Carrying a lower bound's operators from one geometry to the next: 5 electrons in 4 orbitals of F···CH₃···NO with C 1.37 Å from F and 3.65 Å from N

The reacting complex F···CH₃···NO, with C 1.37 Å from F and 3.65 Å from N, in a straight line. Bond lengths in Å: C–H3 1.08; N–O 1.20. We keep 5 electrons in 4 localized ROHF/6-31G orbitals of the doublet, and freeze the other 28. Filled in the mean field: 1 = σ(C–H3), 2 = σ(C–F). Half filled: 3 = π*(N–O). Empty: 4 = σ*(C–H3).

Let a_p and b_p remove an up and a down electron from orbital p, and E_pq = a_p†a_q + b_p†b_q. Then H = Σ h_pq E_pq + ½ Σ (pq|rs) (E_pq E_rs − δ_qr E_ps) is defined by these rounded integrals, with h_pq = h_qp and (pq|rs) = (qp|rs) = (rs|pq). Any others are set to zero. That can drop small repulsion integrals, apart from their mean field, which we add to h. With that and the rounding, this H is only a model of the active space. Energies are in millihartree.
h11 = −2327, h22 = −2852, h33 = −1007, h44 = −1430, h12 = −124, h13 = −7, h14 = −162, h23 = 3, h24 = −28, h34 = −3
(11|11) = 699, (11|22) = 389, (11|33) = 147, (11|44) = 639, (22|22) = 886, (22|33) = 115, (22|44) = 394, (33|33) = 613, (33|44) = 145, (44|44) = 633
(12|12) = 10, (14|14) = 159, (24|24) = 11
(11|12) = 10, (11|13) = 4, (11|24) = 23, (11|34) = 2, (22|12) = 17, (22|13) = 2, (22|14) = 86, (22|23) = −5, (22|24) = −8, (33|12) = −3, (33|14) = −2, (33|23) = 2, (33|34) = −3, (44|12) = 6, (44|13) = 3, (44|14) = −13, (44|24) = 18
(12|14) = 10, (12|24) = 8, (14|24) = −4

E₀ is the lowest energy of this finite-basis H for 5 electrons with total spin 1/2. ⟨H⟩ is linear in the moments γ_pq = ⟨E_pq⟩ and Γ(pq|rs) = ⟨E_pq E_rs⟩ − δ_qr γ_ps, the spin-free one- and two-electron reduced density matrices (RDMs). As H is real, we can take the state to be real, with γ_pq = γ_qp and Γ(pq|rs) = Γ(rs|pq) = Γ(qp|sr). Minimizing ⟨H⟩ over all values of the moments that meet a chosen set of necessary conditions is a semidefinite program, and gives a lower bound (the variational 2-RDM method, or bootstrap).

Our operators are the excitations E_pq, the triplet excitations M_pq = √6 b_p†a_q, the singlet pairs S_pq = b_q a_p + b_p a_q, the triplet pairs T_pq = √6 a_q a_p, the hole pairs S† and T†, and c_p = √2 a_p and c†. The square roots only clear fractions. Averaging a state over all directions of its spin leaves γ and Γ unchanged, so we always do so, for trial states too. Then γ and Γ determine the averages of our operators' products. Normal ordering gives
⟨E_pq†E_rs⟩ = δ_pr γ_qs + Γ(qp|rs)
⟨M_pq†M_rs⟩ = 3δ_pr γ_qs − Γ(qp|rs) − 2Γ(qs|rp)
⟨S_pq†S_rs⟩ = Γ(pr|qs) + Γ(ps|qr)
For holes, add 2δ_pq w_rs + 2δ_rs w_pq − δ_ps w_rq − δ_rq w_ps to each Γ(pq|rs), where w = δ − γ.

The N-representability conditions that we impose are:
- Sum rules, two for the number of electrons and one for the total spin: Σ γ_pp = 5, Σ_r Γ(pq|rr) = 4γ_pq and Σ Γ(pq|qp) = −4.
- Box bounds: 0 ≤ γ_pp ≤ 2, 0 ≤ Γ(pp|qq) ≤ 4, and any other γ is within ±1 and Γ within ±2.
- ⟨A†A⟩ ≥ 0 for each single operator A above.
- The square O†O has ⟨O†O⟩ ≥ 0 for every real combination O of the operators in a chosen basis, so that their moment matrix ⟨A†B⟩ is positive semidefinite. It has a block for each type of operator, and the constant 1 counts as type E. Complete blocks give the P (S, T), Q (S†, T†) and G (E, M) conditions.

This H is small enough to diagonalize, so we do that first. To make a trial state, we take the main kets of the exact lowest state, and optimize and round their amplitudes. This trial state, which we don't normalize, gives an upper bound. In its kets, pq creates the singlet pair a_p†b_q† + a_q†b_p†, pp creates a_p†b_p†, and a lone p creates a_p†.
ψ = 500|11 22 3⟩ − 46|22 44 3⟩ − 3|12 44 3⟩ − 2|11 44 3⟩
Its energy is U ≈ −7734.572, and its correlation energy, counted from its first ket, is 14.6. The orbitals hold 1.98, 2.00, 1.00 and 0.02 electrons. By the gap we mean U minus the lower bound, and by a gain or loss a rise or fall of the lower bound. We also solve with complete blocks beforehand, and use that bound and E₀ to judge our progress and decide when to stop.

We start with an empty basis. The bound is then −9526.

At each step we look for single operators or small groups that would rule out the current minimizer, and shortlist them, mainly by cheap estimates that use ψ. We try each candidate by solving again, and keep the one that raises the bound most per operator. Those that we show or work through are picked afterwards: the winner, and a sample that favours large gains and violations. Choices are made before rounding, and ties or very near ties are broken arbitrarily. Gains, losses and computed bounds follow from the rounded gaps, so a very small gain or loss shows as zero. Moments, matrix entries, weights and other diagnostics are each rounded from unrounded values, so they can disagree in the last digits, or show as zero when small. Numbers are computed in floating point unless they are called proved. Proved bounds are rounded outwards, and the windows between them come from the printed numbers, as do percentages. By the minimizer we mean the optimal moments, taken near their analytic centre if they aren't unique.

In tables, O combines the new operators, and perhaps some already in the basis, so that its square has a negative average at the minimizer.

Steps 1 to 13, showing only what we keep:
step | gap | add | O | ⟨O†O⟩ | in ψ | gain
1 | 1791 | M21, M24 | M21 − M24 | −18 | <0.1 | 494
2 | 1297 | M12, M14, M22 | M12 − 0.9 M14 − 0.9 M22 | −29 | 0.1 | 682
3 | 615 | M41 | M14 − 0.6 M41 | −5.0 | 1.5 | 323
4 | 292.2 | M44 | M24 − M44 | −12 | <0.1 | 122.0
5 | 170.2 | M11 | M11 − M21 | −12 | <0.1 | 66.0
6 | 104.2 | M23 | M22 + M23 | −18 | <0.1 | 23.3
7 | 80.9 | M42 | M24 − 0.6 M42 | −5.1 | 2.1 | 21.9
8 | 59.0 | M13 | M13 − M14 | −14 | 0.1 | 20.5
9 | 38.5 | M34 | M11 + M34 | −6.8 | 0.03 | 33.7
10 | 4.76 | M33 | M34 + 0.6 M33 | −2.5 | 1.1 | 3.84
11 | 0.919 | M31 | M14 − 0.1 M31 − 0.1 M41 | −0.033 | 0.030 | 0.214
12 | 0.705 | M43 | M44 + 0.1 M43 | −0.023 | 0.030 | 0.223
13 | 0.482 | S14†, S24† | S14† + S24† | −0.0053 | 0 | 0.242

With 17 operators added, the gap is 0.240. We stop here, and accept this gap against the 0.008 that complete blocks would leave. We try removing each operator in turn, but drop none.

The dual solution is a certificate: it writes ⟨H⟩ as the bound plus nonnegative terms, such as weighted squares. A term's slack is its value in ψ, so the slacks add up to the gap and show where the bound, or ψ, falls short. In a tight certificate, an operator's square can therefore have a large weight only if the operator nearly annihilates ψ. A certificate's split into squares isn't unique, so squares that we quote in different places can come from different splits.

The sum-of-squares certificate for the conditions that we chose, rounded to rational numbers and verified in exact arithmetic, proves E₀ ≥ −7734.813. These are some of its main squares:
weight | operator | slack
291 | M14 − 0.09 M41 + 0.09 M22 + 0.09 M24 + … | 0.036
233 | M24 − 0.24 M21 − 0.03 M44 + … | 0.032
216 | S14† + 0.44 S24† | 0
21 | M22 + 0.72 M44 − 0.6 M11 + 0.16 M12 + … | 0.033
To see why M14 and M41 go together, note that M14|22 44 3⟩ = −M41|11 22 3⟩. These kets have amplitudes −46 and 500 in ψ, so they cancel in M14 − 0.092 M41. Its square averages to 0.00021 in ψ, against 0.051 for M14 alone.
Since M24 puts an electron into the nearly full σ(C–F), it nearly annihilates ψ, and its square averages to only 0.0003 there.
Since S14† puts an electron into the nearly full σ(C–H3), it nearly annihilates ψ, and its square averages to about 0 there.

With the trial state, we have proved −7734.813 ≤ E₀ ≤ −7734.572, a window of 0.241, or 1.7% of ψ's correlation energy. Our earlier diagonalization gave E₀ ≈ −7734.580, so the lower bound is off by 0.233 and the upper by 0.008.

The next geometry: 5 electrons in 4 orbitals of F···CH₃···NO with C 1.56 Å from F and 2.16 Å from N. We number each geometry's orbitals to match the last as well as we can, by their names, integrals and mean-field density, and carry each operator over by those numbers. H now has these integrals:
h11 = −2402, h22 = −2526, h33 = −1303, h44 = −1471, h12 = −112, h13 = −28, h14 = −138, h23 = 20, h24 = −24, h34 = 8
(11|11) = 701, (11|22) = 368, (11|33) = 235, (11|44) = 642, (22|22) = 803, (22|33) = 174, (22|44) = 361, (33|33) = 605, (33|44) = 224, (44|44) = 639
(12|12) = 10, (13|13) = 3, (14|14) = 159, (23|23) = 7, (24|24) = 9, (34|34) = 2
(11|12) = 6, (11|13) = 25, (11|14) = 4, (11|23) = 2, (11|24) = 19, (11|34) = −7, (22|12) = 22, (22|13) = 11, (22|14) = 65, (22|23) = −49, (22|24) = −6, (22|34) = 2, (33|12) = −9, (33|13) = −19, (33|14) = 12, (33|23) = 27, (33|34) = 12, (44|12) = 4, (44|13) = 23, (44|14) = −20, (44|24) = 17, (44|34) = −9
(12|13) = 2, (12|14) = 7, (12|24) = 7, (13|14) = −4, (13|23) = −2, (13|24) = 2, (14|24) = −4, (14|34) = 10

As before, we first diagonalize H, solve with complete blocks, and make a trial state:
ψ = 200|11 22 3⟩ − 18|22 44 3⟩ − |12 44 3⟩ + |22 44 1⟩
Its energy is U ≈ −7409.526, and its correlation energy, counted from its first ket, is 14.5. The orbitals hold 1.98, 2.00, 1.00 and 0.02 electrons.

With the same 17 operators, the bound is −7426.46 and the gap is 16.93. This is what removing some of them would lose, for the last H and for this one:
operator | loss before | loss now
M12 | 23.83 | 25.1
M14 | 323 | 334
M22 | 55.9 | 82.3
M24 | 95.9 | 64.1
M31 | 0.295 | 15.6
M34 | 8.35 | 55.4
M42 | 22.05 | 18.1
M44 | 13.82 | 52.8
S14† | 0.242 | 0.22
S24† | 0.242 | 0.22

Step 1. The gap is 16.93. We try 22 candidates, and show 5.
Slack in each block or other part of the certificate, leaving out any that rounds to zero: box bounds 14.0, M 2.9.
(a) The minimizer has Γ(23|23) = −2 (0.00 in ψ; coefficient 7 in ⟨H⟩, counting every term with this moment), γ22 = 2.00, γ33 = 1, Γ(22|22) = 2.00 and Γ(33|33) = 0. For O = S22† + S33†,
⟨O†O⟩ = [4 − 4γ22 + 2Γ(22|22)] + [4 − 4γ33 + 2Γ(33|33)] + 4Γ(23|23) = 0.00 + 0.00 − 8.00 = −8.00, against less than 0.01 in ψ.
Adding S22† and S33† would constrain Γ(23|23), whose box-bound term has slack 14.0. They gain 14.05, and separately they gain 0.00 and 0.05.
(b) The minimizer has Γ(23|32) = −1.00. For O = E23 + 0.8 E32,
⟨O†O⟩ = [γ33 + Γ(23|32)] + 0.64[γ22 + Γ(23|32)] + 1.6Γ(23|23) = 0.00 + 0.64 − 3.20 = −2.56, against 0.64 in ψ.
Adding E23 and E32 would constrain Γ(23|23), whose box-bound term has slack 14.0. They gain 13.74.
(c) The minimizer has Γ(22|33) = 2.00. For O = M23 − 0.8 M32,
⟨O†O⟩ = [3γ33 − 2Γ(22|33) − Γ(23|32)] + 0.64[3γ22 − 2Γ(22|33) − Γ(23|32)] + 4.8Γ(23|23) = 0.00 + 1.92 − 9.60 = −7.68, against 1.9 in ψ.
Adding M32 would constrain Γ(23|23), whose box-bound term has slack 14.0. It gains 14.06.
Gains from other candidates: S22 and S33 → 13.65; S33 and S44 → 0.41.
We keep M32, which moves an electron from σ(C–F) to π*(N–O) and flips its spin.

If a square averages to −v at the minimizer, forcing it up to zero should raise the bound by about kv²/2, where k is its stiffness. A new operator often gains more than that, since it allows other squares too. One extra solve gives the stiffness of every square: 1/k = gᵀ(∇²Φ)⁻¹g, where g is the gradient of that average with respect to the independent moments, and Φ = −μ Σ log det is the interior-point solver's barrier, summed over the blocks and scalar inequalities, at the central path's point with μ = gap/200. These estimates can be a poor guide, so we leave them out at steps where box bounds account for much of the gap, and out of a step's table, or its set of worked examples, if that has an estimate far above the gap.

Step 2. The gap is 2.873. We try 22 candidates, and show 9.
Slack by part: single operators 0.04, M 2.83.
Terms with most slack, taking at most one from each block: the square of M14 − 0.48 M13 − 0.48 M12 + 0.48 M11 + … with weight 44 has 1.2.
(a) The minimizer has Γ(23|33) = −0.018 (0.000 in ψ; coefficient 54 in ⟨H⟩), γ23 = 0.013 (0.000 in ψ; coefficient 40 in ⟨H⟩), γ22 = 2.00, γ33 = 1, Γ(22|33) = 2.00, Γ(23|32) = −1.00 and Γ(33|33) = 0. For O = S23† + S33†,
⟨O†O⟩ = [2 − γ22 − γ33 + Γ(22|33) + Γ(23|32)] + [4 − 4γ33 + 2Γ(33|33)] + 2[2Γ(23|33) − 2γ23] = 0.000 + 0.000 − 0.124 = −0.124, against less than 0.001 in ψ.
Adding S23† and S33† would give the enlarged matrix the lowest eigenvalue −0.061, whose eigenvector's square has stiffness 610, which suggests a gain of 1.1. They gain 0.937, and separately they gain 0.027 and 0.035.
(b) The minimizer has Γ(34|34) = −0.09 (0.00 in ψ; coefficient 2 in ⟨H⟩) and Γ(44|44) = 0.02. For O = S33 + 0.9 S44,
⟨O†O⟩ = 2Γ(33|33) + 1.62Γ(44|44) + 3.6Γ(34|34) = 0.00 + 0.03 − 0.32 = −0.29, against 0.026 in ψ.
Adding S33 and S44 would give eigenvalue −0.16 and stiffness 57, so we expect 0.73. They gain 0.413.
Gains from other candidates: E11, E23 and E33 → 0.713; S11, S33 and S44 → 0.495; S11†, S23† and S33† → 1.146; S11†, S33† and S44† → 0.760; S33† → 0.035; T13, T14 and T34 → 0.107; T12† and T13† → 0.406.
We keep S23† and S33†.

Step 3. The gap is 1.936. We try 22 candidates, and show 6.
Terms with most slack: the square of M14 + 0.45 M23 − 0.23 M21 + 0.23 M11 + … with weight 67 has 0.85.
add | lowest eigenvector of the enlarged matrix | eigenvalue −v | eigenvector's square in ψ | k | kv²/2 | gain
S14, S34 | 0.9 S14 + 0.5 S34 | −0.0033 | 0.0017 | 4000 | 0.022 | 0.051
S33, S44 | 0.7 S33 + 0.7 S44 | −0.18 | 0.015 | 47 | 0.76 | 0.379
S11† | 0.7 S33† + 0.7 S11† + … | −0.13 | 0.014 | 26 | 0.22 | 0.209
S13† | 0.8 S33† − 0.6 S13† − 0.07 S23† + … | −0.023 | 0.0020 | 1200 | 0.32 | 0.826
S34† | S33† + 0.2 S14† + 0.2 S23† − 0.06 S34† + … | −0.0037 | 0.0038 | 5700 | 0.039 | 0.148
T13, T14, T34 | 0.9 T14 + 0.4 T34 + 0.03 T13 | −0.0040 | 0.0050 | 1900 | 0.015 | 0.019
We keep S13†, which puts a singlet pair into σ(C–H3) and π*(N–O).

Step 4. The gap is 1.110. We try 22 candidates, and show 8.
(a) The minimizer has Γ(34|34) = −0.08 (0.00 in ψ; coefficient 2 in ⟨H⟩), Γ(11|11) = 1.98, Γ(13|13) = −0.07, Γ(14|14) = −0.19, Γ(33|33) = 0 and Γ(44|44) = 0.02. For O = S33 + S44 + 0.1 S11,
⟨O†O⟩ = 2Γ(33|33) + 2Γ(44|44) + 0.02Γ(11|11) + 4Γ(34|34) + 0.4Γ(13|13) + 0.4Γ(14|14) = 0.00 + 0.04 + 0.04 − 0.32 − 0.03 − 0.08 = −0.35, against 0.001 in ψ.
Adding S11, S33 and S44 would give eigenvalue −0.18 and stiffness 34, so we expect 0.55. They gain 0.320.
(b) For O = S33 + 0.9 S44,
⟨O†O⟩ = 2Γ(33|33) + 1.62Γ(44|44) + 3.6Γ(34|34) = 0.00 + 0.03 − 0.29 = −0.26, against 0.026 in ψ.
Adding S33 and S44 would give eigenvalue −0.15 and stiffness 32, so we expect 0.36. They gain 0.130.
(c) The minimizer has Γ(13|13) = −0.074 (0.00 in ψ; coefficient 3 in ⟨H⟩), γ11 = 1.982 and γ33 = 1.000. For O = S33† + 0.9 S11†,
⟨O†O⟩ = [4 − 4γ33 + 2Γ(33|33)] + 0.81[4 − 4γ11 + 2Γ(11|11)] + 3.6Γ(13|13) = 0.00 + 0.03 − 0.27 = −0.24, against 0.026 in ψ.
Adding S11† would give eigenvalue −0.13 and stiffness 32, so we expect 0.27. It gains 0.249.
Gains from other candidates: S11 and S33 → 0.110; S33 and S34 → 0.101; S12† → 0.144; S22† → 0.126; S44† → 0.215.
We keep S11†, which puts a singlet pair into σ(C–H3). The new certificate has S11† in the square of S14† + 0.28 S24† + 0.15 S23† + 0.03 S11† + …, with weight 370, and its cross terms with S11† supply −50 of the coefficient −276 of γ14 in ⟨H⟩.

Step 5. The gap is 0.861. We try 22 candidates, and show 9.
add | eigenvector | −v | in ψ | k | kv²/2 | gain
E11, E34, E43 | E34 + 0.1 E43 + 0.021 E11 | −0.012 | 0.020 | 630 | 0.045 | 0.029
E21, E23 | 0.8 E21 + 0.7 E23 | −0.0024 | 0.00007 | 14000 | 0.040 | 0.036
E33, E34, E43 | E34 + 0.1 E43 + 0.05 E33 | −0.012 | 0.020 | 620 | 0.045 | 0.030
E34, E43 | E34 + 0.1 E43 | −0.010 | 0.018 | 660 | 0.033 | 0.023
S33, S44 | 0.7 S33 + 0.7 S44 | −0.18 | 0.015 | 57 | 0.92 | 0.228
S22† | 0.7 S22† + 0.7 S33† − 0.03 S13† + 0.03 S14† + … | −0.037 | <0.0001 | 180 | 0.12 | 0.124
S34† | S33† − 0.1 S13† − 0.08 S14† − 0.06 S34† + … | −0.0042 | 0.0042 | 4400 | 0.039 | 0.120
S44† | 0.8 S33† + 0.6 S11† + 0.1 S44† + … | −0.024 | 0.0065 | 1900 | 0.55 | 0.313
T12†, T23† | 0.8 T23† + 0.6 T12† | −0.0034 | 0.00005 | 5300 | 0.031 | 0.037
We keep S44†, which puts a singlet pair into σ*(C–H3). Note that S11†|22 44 3⟩ = S44†|11 22 3⟩. These kets have amplitudes −18 and 200 in ψ, so they cancel in S11† + 0.09 S44†. Its square averages to 0 in ψ, against 0.032 for S11† alone. The new certificate has S44† in the square of S24† + 0.82 S11† − 0.29 S14† + 0.08 S44† + …, with weight 118, and its cross terms with S44† supply 29 of the coefficient 159 of Γ(14|14) in ⟨H⟩.

With 6 operators added, the gap is 0.548. We stop here, and accept this gap against the 0.100 that complete blocks would leave. We try removing each operator in turn, but drop none.

The sum-of-squares certificate for the conditions that we chose, rounded to rational numbers and verified in exact arithmetic, proves E₀ ≥ −7410.075. These are some of its main squares:
weight | operator | slack
283 | S14† + 0.19 S24† − 0.06 S11† − 0.04 S13† + … | 0.02
237 | M14 + 0.27 M21 − 0.09 M41 + 0.06 M22 + … | 0.10
145 | S24† + 0.72 S11† + 0.13 S13† + 0.07 S44† | 0.02
68 | M11 − 0.41 M44 − 0.29 M22 + 0.13 M21 + … | 0.08
Note that M14|22 44 3⟩ = −M41|11 22 3⟩. These kets have amplitudes −18 and 200 in ψ, so they cancel in M14 − 0.09 M41. Its square averages to 0.00022 in ψ, against 0.048 for M14 alone.

With the trial state, we have proved −7410.075 ≤ E₀ ≤ −7409.525, a window of 0.550, or 3.8% of ψ's correlation energy. Our earlier diagonalization gave E₀ ≈ −7409.622, so the lower bound is off by 0.453 and the upper by 0.097.

The next geometry: 5 electrons in 4 orbitals of F···CH₃···NO with C 1.74 Å from F and 1.88 Å from N. H now has these integrals:
h11 = −2397, h22 = −2272, h33 = −1392, h44 = −1448, h12 = −87, h13 = −36, h14 = −120, h23 = 26, h24 = −13, h34 = 19
(11|11) = 701, (11|22) = 345, (11|33) = 257, (11|44) = 642, (22|22) = 748, (22|33) = 203, (22|44) = 332, (33|33) = 561, (33|44) = 245, (44|44) = 642
(12|12) = 10, (13|13) = 7, (14|14) = 157, (23|23) = 26, (24|24) = 6, (34|34) = 4
(11|12) = 4, (11|13) = 32, (11|14) = 9, (11|23) = 8, (11|24) = 12, (11|34) = −15, (22|12) = 21, (22|13) = 13, (22|14) = 47, (22|23) = −89, (22|24) = −7, (22|34) = 3, (33|12) = −11, (33|13) = −25, (33|14) = 21, (33|23) = 50, (33|34) = 20, (44|12) = 3, (44|13) = 31, (44|14) = −23, (44|23) = 7, (44|24) = 12, (44|34) = −18
(12|13) = 4, (12|14) = 3, (12|23) = −4, (12|24) = 6, (13|14) = −8, (13|23) = −5, (13|24) = 3, (13|34) = −2, (14|23) = 5, (14|24) = −3, (14|34) = 14, (23|24) = 3, (23|34) = 2

As before, we first diagonalize H, solve with complete blocks, and make a trial state:
ψ = 200|11 22 3⟩ − 18|22 44 3⟩ + 2|22 44 1⟩ − |12 44 3⟩
Its energy is U ≈ −7048.053, and its correlation energy, counted from its first ket, is 14.1. The orbitals hold 1.98, 2.00, 1.00 and 0.02 electrons.

With the same 23 operators, the bound is −7049.985 and the gap is 1.932. This is what removing some of them would lose, for the last H and for this one:
operator | loss before | loss now
M12 | 21.05 | 21.65
M21 | 49.6 | 29.6
M22 | 24.24 | 12.93
M23 | 23.32 | 81.8
M32 | 13.99 | 51.4
S14† | 0.161 | 0.321
S23† | 1.249 | 2.88

Step 1. The gap is 1.932. We try 22 candidates, and show 10.
Slack by part: single operators 0.11, M 1.67, S† 0.15.
Terms with most slack: the square of M23 + 0.81 M14 − 0.43 M24 + 0.34 M21 + … with weight 57 has 0.82.
(a) The minimizer has Γ(12|23) = −0.011 (0.001 in ψ; coefficient −8 in ⟨H⟩). For A = E21 and B = E23,
⟨A†A⟩ = γ11 + Γ(12|21) = 0.0006
⟨A†B⟩ = γ13 + Γ(12|23) = −0.0044, ⟨B†B⟩ = γ33 + Γ(23|32) = 0.003
So O = A + 0.8B has ⟨O†O⟩ = −0.0045, against 0.00012 in ψ.
Adding E21 and E23 would give eigenvalue −0.0028 and stiffness 5500, so we expect 0.022. They gain 0.027.
(b) The minimizer has γ34 = −0.016 (0.000 in ψ; coefficient 38 in ⟨H⟩) and Γ(33|34) = −0.014 (0.000 in ψ; coefficient 40 in ⟨H⟩). For A = E34, B = E33 and C = E11,
⟨A†A⟩ = γ44 + Γ(34|43) = 0
⟨A†B⟩ = γ34 + Γ(33|34) = −0.031, ⟨B†B⟩ = γ33 + Γ(33|33) = 1.001
⟨A†C⟩ = Γ(11|34) = −0.028, ⟨B†C⟩ = Γ(11|33) = 1.979, ⟨C†C⟩ = γ11 + Γ(11|11) = 3.96
So O = A + 0.6B − 0.3C has ⟨O†O⟩ = −0.016, against 0.011 in ψ.
Adding E11, E33 and E34 would give eigenvalue −0.010 and stiffness 4400, so we expect 0.22. They gain 0.155.
Gains from other candidates: S11 and S44 → 0.070; S33 and S34 → 0.260; S12† → 0.260; S22† → 0.830; S34† → 0.129; T12†, T14† and T23† → 0.058; T12†, T23† and T24† → 0.131; T14† and T23† → 0.007.
We keep S22†, which puts a singlet pair into σ(C–F).

Step 2. The gap is 1.102. We try 22 candidates, and show 9.
Slack by part: single operators 0.04, M 0.97, S† 0.09.
The off-diagonal moments that lower the minimizer's energy most, relative to ψ, are Γ(14|22) = −0.008 (0.000 in ψ; coefficient 94 in ⟨H⟩), Γ(23|33) = −0.007 (0.000 in ψ; coefficient 100 in ⟨H⟩), Γ(14|23) = −0.06 (0.00 in ψ; coefficient 10 in ⟨H⟩) and γ13 = 0.006 (−0.001 in ψ; coefficient −72 in ⟨H⟩).
add | eigenvector | −v | in ψ | k | kv²/2 | gain
E11, E33, E34 | 0.8 E34 + 0.5 E33 − 0.3 E11 | −0.0090 | 0.0077 | 3800 | 0.15 | 0.106
E23, E24 | 0.7 E24 + 0.7 E23 | −0.0015 | 0.00004 | 38000 | 0.043 | 0.056
S11, S44 | S44 + 0.09 S11 | −0.0031 | 0.00059 | 6400 | 0.031 | 0.072
S12, S33 | S33 − 0.03 S12 | −0.0019 | 0.0019 | 16000 | 0.029 | 0.033
S33, S34 | 0.7 S33 + 0.7 S34 | −0.022 | 0.0038 | 1700 | 0.41 | 0.371
S33, S44 | 0.9 S33 + 0.5 S44 | −0.011 | 0.0070 | 140 | 0.008 | 0.021
S12† | 0.7 S33† − 0.7 S12† + … | −0.060 | 0.0002 | 260 | 0.47 | 0.367
T13†, T14† | 0.9 T14† − 0.4 T13† | −0.0032 | 0.0045 | 5700 | 0.029 | 0.042
T23†, T24† | 0.7 T23† − 0.7 T24† | −0.0054 | 0.00004 | 6000 | 0.087 | 0.149
We keep S12†, which puts a singlet pair into σ(C–H3) and σ(C–F).

With 2 operators added, the gap is 0.735. We stop here, and accept this gap against the 0.177 that complete blocks would leave. We try removing each operator in turn, and drop M22, which adds little. The gap is then 0.741.

The sum-of-squares certificate for the conditions that we chose, rounded to rational numbers and verified in exact arithmetic, proves E₀ ≥ −7048.794. These are some of its main squares:
weight | operator | slack
243 | S14† − 0.2 S11† − 0.13 S24† − 0.12 S13† + … | 0.04
243 | M14 − 0.13 M11 − 0.09 M41 − 0.07 M24 + … | 0.21
185 | S33† − 0.14 S13† + 0.13 S23† + 0.03 S22† + … | 0.03
45 | M11 − 0.73 M44 − 0.32 M34 + 0.2 M13 + … | 0.16
Note that M14|22 44 3⟩ = −M41|11 22 3⟩. These kets have amplitudes −18 and 200 in ψ, so they cancel in M14 − 0.09 M41. Its square averages to 0.00045 in ψ, against 0.049 for M14 alone.

With the trial state, we have proved −7048.794 ≤ E₀ ≤ −7048.052, a window of 0.742, or 5.3% of ψ's correlation energy. Our earlier diagonalization gave E₀ ≈ −7048.200, so the lower bound is off by 0.594 and the upper by 0.148.

The next geometry: 5 electrons in 4 orbitals of F···CH₃···NO with C 2.02 Å from F and 1.70 Å from N. The orbitals are now 1 = σ(C–H3), 2 = σ(C–F), 3 = p(F) + p(N) + p(O), 4 = σ*(C–H3). H now has these integrals:
h11 = −2345, h22 = −1967, h33 = −1477, h44 = −1395, h12 = −49, h13 = −41, h14 = −97, h23 = 50, h24 = −2, h34 = 16
(11|11) = 696, (11|22) = 309, (11|33) = 269, (11|44) = 639, (22|22) = 643, (22|33) = 270, (22|44) = 297, (33|33) = 467, (33|44) = 255, (44|44) = 643
(12|12) = 9, (13|13) = 9, (14|14) = 155, (23|23) = 96, (24|24) = 4, (34|34) = 5
(11|12) = 5, (11|13) = 36, (11|14) = 12, (11|23) = 21, (11|34) = −16, (22|12) = 16, (22|13) = 9, (22|14) = 30, (22|23) = −153, (22|24) = −3, (22|34) = 5, (33|12) = −13, (33|13) = −23, (33|14) = 27, (33|23) = 68, (33|24) = 3, (33|34) = 16, (44|12) = 6, (44|13) = 35, (44|14) = −26, (44|23) = 17, (44|34) = −20
(12|13) = 6, (12|14) = −4, (12|23) = −10, (12|24) = 4, (13|14) = −10, (13|23) = −11, (13|24) = 2, (13|34) = −2, (14|23) = 12, (14|24) = 2, (14|34) = 17, (23|24) = 4, (23|34) = 3, (24|34) = 3

As before, we first diagonalize H, solve with complete blocks, and make a trial state:
ψ = 500|11 22 3⟩ − 43|22 44 3⟩ + 6|22 44 1⟩ + 4|14 33 2⟩ − 4|22 33 4⟩ + 2|13 22 4⟩ − |11 23 4⟩
Its energy is U ≈ −6584.883, and its correlation energy, counted from its first ket, is 13.9. The orbitals hold 1.98, 2.00, 1.00 and 0.02 electrons.

With the same 24 operators, the bound is −6587.336 and the gap is 2.453. This is what removing some of them would lose, for the last H and for this one:
operator | loss before | loss now
M13 | 0.527 | 0.58
M33 | 1.133 | 1.33
M44 | 74.4 | 70.8
S11† | 0.637 | 0.73
S12† | 5.25 | 3.05
S22† | 10.14 | 209.4

Step 1. The gap is 2.453. We try 22 candidates, and show 8.
Slack by part: single operators 0.17, M 2.03, S† 0.25.
(a) The minimizer has Γ(14|23) = −0.17 (−0.02 in ψ; coefficient 24 in ⟨H⟩). For A = E23 and B = E41,
⟨A†A⟩ = γ33 + Γ(23|32) = 0.0066
⟨A†B⟩ = Γ(14|23) = −0.165, ⟨B†B⟩ = γ11 + Γ(14|41) = 1.98
So O = A + 0.1B has ⟨O†O⟩ = −0.0066, against 0.017 in ψ.
Adding E23 and E41 would give eigenvalue −0.0071 and stiffness 17000, so we expect 0.43. They gain 0.502.
(b) The minimizer has Γ(14|23) = −0.165 (−0.02 in ψ; coefficient 24 in ⟨H⟩), γ11 = 1.98, γ33 = 1.006, γ44 = 0.017, Γ(14|14) = −0.178, Γ(14|32) = −0.002, Γ(14|41) = 0.000 and Γ(23|32) = −1.000. For O = E23 + 0.8 E14 + 0.2 E41,
⟨O†O⟩ = [γ33 + Γ(23|32)] + 0.64[γ44 + Γ(14|41)] + 0.04[γ11 + Γ(14|41)] + 1.6Γ(14|32) + 0.4Γ(14|23) + 0.32Γ(14|14) = 0.006 + 0.011 + 0.079 − 0.003 − 0.066 − 0.057 = −0.030, against 0.031 in ψ.
Adding E14, E23 and E41 would give eigenvalue −0.020 and stiffness 4500, so we expect 0.90. They gain 0.904.
(c) The minimizer has γ22 = 1.99. For O = E14 + 0.2 E32 + 0.1 E41,
⟨O†O⟩ = [γ44 + Γ(14|41)] + 0.04[γ22 + Γ(23|32)] + 0.01[γ11 + Γ(14|41)] + 0.4Γ(14|23) + 0.2Γ(14|14) + 0.04Γ(14|32) = 0.017 + 0.040 + 0.020 − 0.066 − 0.036 + 0.000 = −0.025, against 0.035 in ψ.
Adding E14, E32 and E41 would give eigenvalue −0.026 and stiffness 2400, so we expect 0.81. They gain 1.277.
Gains from other candidates: S11, S33 and S44 → 0.031; T12† and T34† → 0.039; T13† and T14† → 0.019; T13† and T24† → 0.029; T23† and T24† → 0.029.
We keep E14, E32 and E41. Note that E14|22 44 3⟩ = E41|11 22 3⟩. These kets have amplitudes −43 and 500 in ψ, so they cancel in E14 + 0.086 E41. Its square averages to 0.00048 in ψ, against 0.015 for E14 alone. The new certificate has E41 in the square of E14 + 0.09 E41 + 0.04 E32, with weight 225, and its cross terms with E41 supply 40 of the coefficient 155 of Γ(14|14) in ⟨H⟩.

Step 2. The gap is 1.176. We try 23 candidates, and show 8.
Slack by part: single operators 0.02, E 0.17, M 0.87, S† 0.12.
Terms with most slack: the square of M44 − 0.93 M14 − 0.76 M11 − 0.69 M21 + … with weight 19 has 0.40; the square of E14 + 0.09 E41 + 0.04 E32 with weight 225 has 0.17; the square of S33† − 0.82 S14† + 0.42 S11† + 0.29 S24† + … with weight 76 has 0.09.
(a) The minimizer has Γ(22|23) = −0.008 (0.000 in ψ; coefficient −306 in ⟨H⟩). For A = S22†, B = S23† and C = S34†,
⟨A†A⟩ = 4 − 4γ22 + 2Γ(22|22) = 0.0000
⟨A†B⟩ = −2γ23 + 2Γ(22|23) = 0, ⟨B†B⟩ = 2 − γ22 − γ33 + Γ(22|33) + Γ(23|32) = 0.0000
⟨A†C⟩ = 2Γ(23|24) = −0.041, ⟨B†C⟩ = −γ24 + Γ(23|34) + Γ(24|33) = −0.031, ⟨C†C⟩ = 2 − γ33 − γ44 + Γ(33|44) + Γ(34|43) = 0.99
So O = A + 0.8B + 0.07C has ⟨O†O⟩ = −0.0044, against 0.0044 in ψ.
Adding S34† would give eigenvalue −0.0051 and stiffness 8600, so we expect 0.11. It gains 0.228.
(b) The minimizer has Γ(14|23) = −0.039 (−0.016 in ψ; coefficient 24 in ⟨H⟩) and Γ(14|32) = −0.0002 (0.0014 in ψ; coefficient 24 in ⟨H⟩). For A = E23, B = E14 and C = E41,
⟨A†A⟩ = γ33 + Γ(23|32) = 0.0015
⟨A†B⟩ = Γ(14|32) = −0.0002, ⟨B†B⟩ = γ44 + Γ(14|41) = 0.0171
⟨A†C⟩ = Γ(14|23) = −0.039, ⟨B†C⟩ = Γ(14|14) = −0.176, ⟨C†C⟩ = γ11 + Γ(14|41) = 1.98
So O = A + 0.9B + 0.1C has ⟨O†O⟩ = −0.0047, against 0.00091 in ψ.
Adding E23 would give eigenvalue −0.0032 and stiffness 13000, so we expect 0.067. It gains 0.099.
(c) The minimizer has Γ(33|34) = −0.009 (−0.001 in ψ; coefficient 32 in ⟨H⟩), Γ(33|33) = 0.001, Γ(33|44) = 0.021 and Γ(34|43) = −0.018. For O = S33 + S34,
⟨O†O⟩ = 2Γ(33|33) + [Γ(33|44) + Γ(34|43)] + 4Γ(33|34) = 0.002 + 0.003 − 0.036 = −0.031, against 0.0056 in ψ.
Adding S33 and S34 would give eigenvalue −0.016 and stiffness 1100, so we expect 0.14. They gain 0.131.
Gains from other candidates: E11, E33 and E34 → 0.225; E34 → 0.150; E43 → 0.112; S11, S33 and S44 → 0.035; T13† and T14† → 0.127.
We keep S34†, which puts a singlet pair into p(F) + p(N) + p(O) and σ*(C–H3). The new certificate has S34† in the square of S14† − 0.87 S11† + 0.75 S23† + 0.62 S22† + 0.06 S34† + …, with weight 42, and its cross terms with S34† supply 5.8 of the coefficient 8 of Γ(23|24) in ⟨H⟩.

Steps 3 and 4, showing only what we keep:
step | gap | add | O | ⟨O†O⟩ | in ψ | gain
3 | 0.948 | E23 | E23 + 0.8 E14 + 0.1 E41 | −0.0053 | 0.0015 | 0.178
4 | 0.770 | E43 | E14 + 0.09 E41 + 0.03 E32 + 0.02 E43 | −0.00046 | 0.00039 | 0.092

With 6 operators added, the gap is 0.678. We stop here, and accept this gap against the 0.116 that complete blocks would leave. We try removing each operator in turn, and drop M42, which adds little. The gap is then 0.688.

The sum-of-squares certificate for the conditions that we chose, rounded to rational numbers and verified in exact arithmetic, proves E₀ ≥ −6585.571. These are some of its main squares:
weight | operator | slack
197 | E14 + 0.19 E23 + 0.09 E41 + 0.03 E32 + … | 0.07
191 | M14 − 0.24 M11 − 0.17 M21 + 0.1 M24 + … | 0.11
180 | S33† + 0.17 S22† − 0.14 S13† − 0.04 S14† + … | 0.06
98 | S14† − 0.72 S11† + 0.7 S24† − 0.22 S13† + … | 0.06

With the trial state, we have proved −6585.571 ≤ E₀ ≤ −6584.882, a window of 0.689, or 5.0% of ψ's correlation energy. Our earlier diagonalization gave E₀ ≈ −6584.931, so the lower bound is off by 0.640 and the upper by 0.049.

Here is a summary, with the gap that each H has if we give it the final basis, or complete blocks:
C–F minus C–N in Å | gap at first | added | dropped | kept | gap then | with the final basis | with complete blocks
−2.28 | 1791 | 17 | 0 | 17 | 0.240 | 0.053 | 0.008
−0.6 | 16.93 | 6 | 0 | 23 | 0.548 | 0.386 | 0.100
−0.14 | 1.932 | 2 | 1 | 24 | 0.741 | 0.679 | 0.177
0.32 | 2.453 | 6 | 1 | 29 | 0.688 | 0.688 | 0.116